Glauber dynamics of the Ising ferromagnet in a field on the anisotropic triangular lattice

Every site of the anisotropic triangular lattice (each site has 4 slanted bonds and 2 horizontal bonds) has a spin + or −. A configuration's weight has a factor 5/4 per slanted bond with equal spins, 5/3 per horizontal bond with equal spins and 3 per +. At rate 1 each site is redrawn given the rest. Bound the generator's least nonzero decay rate Δ, for all large periodic systems whose sides are multiples of 6 cells.

All bounds and ranges are rounded outwards (lower limits down, upper ones up). The percentage width comes from the printed bounds.

Dobrushin's bound. A one-site difference between two coupled copies heals at rate 1. It spreads to a neighbour no faster than its influence, the total variation by which it changes that neighbour's law. So Δ ≥ 1 − Σ influence. Throughout, outside neighbours are treated as independent, even if shared or adjacent, which only adds cases. A site's law, as one neighbour (the partner) changes, with one row for each value of its odds:
other neighbours | odds +:− without the partner | P(+) if the partner is +, − | influence (decimals rounded up)
slanted bond (largest only):
slanted +++, horizontal −− | 135:64 | 675/931, 27/43 | 0.0972
slanted ++−, horizontal +− | 15:4 | 75/91, 3/4 | 27/364
slanted ++−, horizontal −− | 27:20 | 27/43, 27/52 | 243/2236
slanted +−−, horizontal +− | 12:5 | 3/4, 48/73 | 27/292
slanted +−−, horizontal −− | 108:125 | 27/52, 432/1057 | 0.1106
slanted −−−, horizontal ++ | 64:15 | 16/19, 256/331 | 432/6289
slanted −−−, horizontal +− | 192:125 | 48/73, 768/1393 | 0.1063
slanted −−−, horizontal −− | 1728:3125 | 432/1057, 6912/22537 | 0.1021
horizontal bond (largest only):
slanted ++++, horizontal − | 1125:256 | 1875/2131, 675/931 | 0.1549
slanted +++−, horizontal − | 45:16 | 75/91, 27/43 | 768/3913
slanted ++−−, horizontal + | 5:1 | 25/28, 3/4 | 1/7
slanted ++−−, horizontal − | 9:5 | 3/4, 27/52 | 3/13
slanted +−−−, horizontal + | 16:5 | 16/19, 48/73 | 256/1387
slanted +−−−, horizontal − | 144:125 | 48/73, 432/1057 | 0.2489
slanted −−−−, horizontal + | 256:125 | 256/331, 768/1393 | 0.2221
slanted −−−−, horizontal − | 2304:3125 | 768/1393, 6912/22537 | 0.2447
With the largest influences rounded up, 1 − (4·0.1106 + 2·0.2489) gives Δ ≥ 0.0598.

Pairs. Minus the generator is a sum H of projectors hₓ = 1 − (conditional average over site x), which commute unless adjacent, so H² ≥ H + Σ{h,h′} over bonds. Also {h,h′} ≥ −c(h + h′), with c the two sites' maximal correlation given the rest. The largest distinct values:
bond | their odds without each other | joint weights | c²
slanted | 108:125, 108:125 | [[11664,10800], [10800,15625]] | 0.01222
horizontal | 144:125, 144:125 | [[20736,10800], [10800,15625]] | 0.06192
So the largest c on each bond equals the largest influence, and this gains nothing on Dobrushin.

The coefficient of h may depend on the other sites, which h leaves alone. An exact check shows {h,h′} + ah + a′h′ ≥ 0 with these a, listed by the site's odds without its partner, for partner +, −:
slanted bond: 3125:192 → 0.08, −0.01; 375:64 → 0.09, 0; 1728:3125 → 0.32, 0.04; 135:64 → 0.17, 0; 192:125 → 0.19, 0.01; 125:12 → 0.09, −0.01; 15:4 → 0.11, 0; 27:20 → 0.21, 0.01; 20:3 → 0.07, 0.01; 108:125 → 0.27, 0.01; 64:15 → 0.09, 0.01; 12:5 → 0.14, 0.01
horizontal bond: 3125:256 → 0.18, −0.02; 1125:256 → 0.31, −0.01; 2304:3125 → 0.54, 0.25; 125:16 → 0.21, −0.01; 144:125 → 0.41, 0.16; 256:125 → 0.32, 0.09; 45:16 → 0.35, 0.01; 5:1 → 0.28, −0.01; 9:5 → 0.38, 0.06; 16:5 → 0.28, 0.04
Over its bonds, a site's a add up, for example, to 0 + 3·0.11 − 0.01 + 0.35 = 0.67 amid slanted +++−, horizontal +−; −2·0.01 + 2·0.07 + 2·0.28 = 0.68 amid slanted ++−−, horizontal ++; 2·0 + 2·0.14 − 0.01 + 0.38 = 0.65 amid slanted ++−−, horizontal +−; 0 + 3·0.21 + 2·0.01 = 0.65 amid slanted +++−, horizontal −−; 2·0.01 + 2·0.27 + 2·0.06 = 0.68 amid slanted ++−−, horizontal −−; 3·0.01 + 0.09 + 2·0.28 = 0.68 amid slanted +−−−, horizontal ++; 0.19 + 3·0.01 + 0.41 + 0.04 = 0.67 amid slanted +−−−, horizontal +−. The largest possible sum is 0.68, so Δ ≥ 0.32.

Clusters. A semidefinite program shares the products in H² among the bonds and the connected sets of k sites, so that each set's Σb{h,h′} + Σah is ≥ 0 for every boundary. Then Δ ≥ 1 − Σa, summed over the sets that contain a site.
k | shapes | boundary cases | Δ ≥ (each a constant) | Δ ≥ (each a depends on the neighbours) | unknowns in the latter | seconds
2 | 2 | 133 | 0.0602 | 0.362 | 44 | 0.08
3 | 4 | 2394 | 0.0927 | 0.456 | 274 | 6
Without the positive products of non-neighbours, k = 3 gives 0.405.

Upper bound. Δ ≤ ⟨H²⟩/⟨H⟩ for any test function. Take Σεₓuₓ, with u = 1, −1 on +, − and ε of one sign. With dₓ = hₓuₓ, the ratio is 1 + 2Σ_bonds Re(ε*ε′)⟨dd′⟩/Σ_sites |ε|²⟨d²⟩. Each average lies between its extremes over all boundary conditions of a surrounding patch:
patch | ⟨d²⟩ | ⟨dd′⟩ slanted | ⟨dd′⟩ horizontal | Δ ≤
10 sites (0.04 s) | 0.229 to 0.484 | −0.034 to −0.0073 | −0.0712 to −0.0202 | 0.857
14 sites (0.06 s) | 0.232 to 0.382 | −0.0233 to −0.0074 | −0.0556 to −0.0205 | 0.816
20 sites (0.9 s) | 0.235 to 0.282 | −0.0143 to −0.0077 | −0.035 to −0.0209 | 0.743
Per cell, the last is 1 + (−4·0.0077 − 2·0.0209)/(0.282). So 0.456 ≤ Δ ≤ 0.743, a width of 39% of the upper bound.